Delsarte–Yudin and Cohn–Woo three-point bounds for 20 particles on the sphere S³ with the exponential repulsion exp(−4r)

N = 20 classical particles lie on the unit sphere in ℝ⁴, and r is the chord between two. The energy E sums exp(−4r) over all 190 pairs, and E₀ is its minimum.

Bounds are rounded outwards (lower ones down, upper ones up). The percentages that pairs and triples leave or close come from the printed bounds.

Write exp(−4r) as f(t), with t = x·y = 1 − r²/2. The zonal polynomials of S³ are P₁ = t, P₂ = (4t² − 1)/3, P₃ = 2t³ − t, P₄ = (16t⁴ − 12t² + 1)/5, P₅ = (16t⁵ − 16t³ + 3t)/3, … By the addition theorem, each structure factor S_k = 1 + (1/10) Σ_pairs P_k(t) is a sum of squares. For h = Σ c_k P_k,
E = 200 c₀ − 10 h(1) + Σ_pairs (f − h) + 10 Σ_(k≥1) c_k S_k,
so E₀ ≥ 200 c₀ − 10 h(1) if h ≤ f and c₁, c₂, … ≥ 0.

Where should h touch f? The uniform moments are ⟨t^j⟩ = 0, 1/4, 0, 1/8, 0, … If S₁ to S_m vanished, a particle's 19 partners would have Σ t^j = 20⟨t^j⟩ − 1 = −1, 4, −1, 3/2, −1, … up to j = m. Rule m, the Gauss or Radau quadrature for these sums, puts w partners at each root t of a polynomial. As f's derivatives are nonnegative, its Hermite interpolant there is an h ≤ f. Each has c_k ≥ 0, and proves E₀ ≥ 10 Σ w f. The last column is the rule's own 1 + Σ w P_(m+1)(t), which no real configuration can make negative. All entries are calculated from the unrounded t and w.
m | polynomial | t (w) | f(t) | lower bound | S_(m+1)
1 | 19t + 1 | −1/19 (19) | 0.003016 | 0.573 | −5.3
2 | (t + 1)(6t − 1) | −1 (3.57), 1/6 (15.43) | 0.0003355, 0.005719 | 0.894 | −5.0
3 | 5t² + t − 1 | −0.558 (8.52), 0.358 (10.48) | 0.0008575, 0.01076 | 1.2012 | −1.6
4 | (t + 1)(6t² − 1) | −1 (1), −0.408 (9), 0.408 (9) | 0.0003355, 0.001215, 0.01289 | 1.2725 | 0
The rule for m = 5 is the same. Rule 4 has S₆ = 4.8, S₇ = 0, S₈ = 0.25, S₉ = 0, S₁₀ = 2.2, and nothing negative up to k = 18, so by duality those degrees add nothing.

For an explicit h of degree 4, round the nodes to −1, −0.4, −0.4, 0.4, 0.4 (doubled where h is tangent). Calculated unrounded and shown to 6 decimals, f's divided differences are
order 0: 0.000335, 0.001239, 0.001239, 0.012503, 0.012503
order 1: 0.001506, 0.002962, 0.01408, 0.045655
order 2: 0.002427, 0.013897, 0.039469
order 3: 0.008193, 0.031965
order 4: 0.01698
h = 0.000335 + 0.001506(t + 1) + 0.002427(t + 1)(t + 0.4) + 0.008193(t + 1)(t + 0.4)² + 0.01698(t + 1)(t + 0.4)²(t − 0.4)
= 0.003037 + 0.008965t + 0.021249t² + 0.031965t³ + 0.01698t⁴
= 0.010471 + 0.024948 P₁ + 0.025488 P₂ + 0.015982 P₃ + 0.005306 P₄.
Here f − h = (t + 1)(t + 0.4)²(t − 0.4)² f⁽⁵⁾(ξ)/120 ≥ 0, h(1) = 0.0822 and E₀ ≥ 1.272.

Could real particles follow rule 4? Call its shells A, B, C. The polynomials ℓ_a = Σ ℓ_ak P_k that are 1 on shell a and 0 on the others are 0.1 + 0.9 P₂, 0.3275 − 1.2247 P₁ − 1.5523 P₂, 0.5725 + 1.2247 P₁ + 0.6523 P₂. Sums of their products would be uniform averages, so a pair in shell c, at t, would carry 20 Σ ℓ_ak ℓ_bk P_k(t)/n_k − ℓ_a(1)δ_bc − ℓ_b(1)δ_ac triangles with the other sides a and b, where n_k = 1, 4, 9 counts harmonics. The table uses the unrounded t and ℓ, and takes each triangle on one of its sides.
ab on c | Gram determinant | count
AA on A | −4 | 0
AB on A | −1.983 | 0
AC on A | −0.35 | 0
BB on A | −0.667 | 0
BC on A | 0 | 9
CC on A | −0.667 | 0
BB on B | 0.364 | 3.388
BC on B | 0.636 | 4.612
CC on B | 0.364 | 3.388
CC on C | 0.636 | 4.612
The counts aren't all integers.

For three distinct particles x, y, z let u = x·y, v = x·z, p = y·z − uv and q = (1 − u²)(1 − v²). The zonal polynomials of the azimuths about x become Q₀ = 1, Q₁ = p, Q₂ = (3p² − q)/2, Q₃ = (5p³ − 3pq)/2, Q₄ = (35p⁴ − 30p²q + 3q²)/8, Q₅ = (63p⁵ − 70p³q + 15pq²)/8, … Averaged over triples, M_k[i, j] = 18⟨u^i v^j Q_k⟩ + ⟨u^(i+j) (1 − u²)^k⟩ is positive semidefinite, by the same addition theorem, and the Gram determinant requires q ≥ p². A semidefinite program adds this up to total degree D, and interval arithmetic verifies its bound.
D | moments | nearest shells t (w) with w > 0.06, uncertified | lower bound | seconds
8 | 40 | −1 (1), −0.41 (9), 0.41 (9) | no gain | 0.3
10 | 66 | −1 (1), −0.41 (9), 0.41 (9) | no gain | 0.7
12 | 101 | −1 (1), −0.41 (9), 0.41 (9) | no gain | 1.7
14 | 146 | −1 (1), −0.41 (9), 0.41 (9) | no gain | 5.7

The best of 1000 numerical descents has, numerically, 2 kinds of site (12 + 8). Its pairs lie at t = −1 (×10), −0.442 (×48), −0.414 (×24), −1/3 (×12), −0.171 (×6), 0.171 (×6), 1/3 (×12), 0.414 (×24), 0.442 (×48), where f = 0.0003355, 0.001122, 0.001197, 0.001456, 0.002194, 0.005801, 0.009865, 0.01318, 0.01461 (at the unrounded t). Its verified energy gives 1.2725 ≤ E₀ ≤ 1.2873. Pairs alone leave 1.1% of the upper bound. Triples close 0% of that at D = 8, 0% at D = 10, 0% at D = 12 and 0% at D = 14, leaving 1.1%.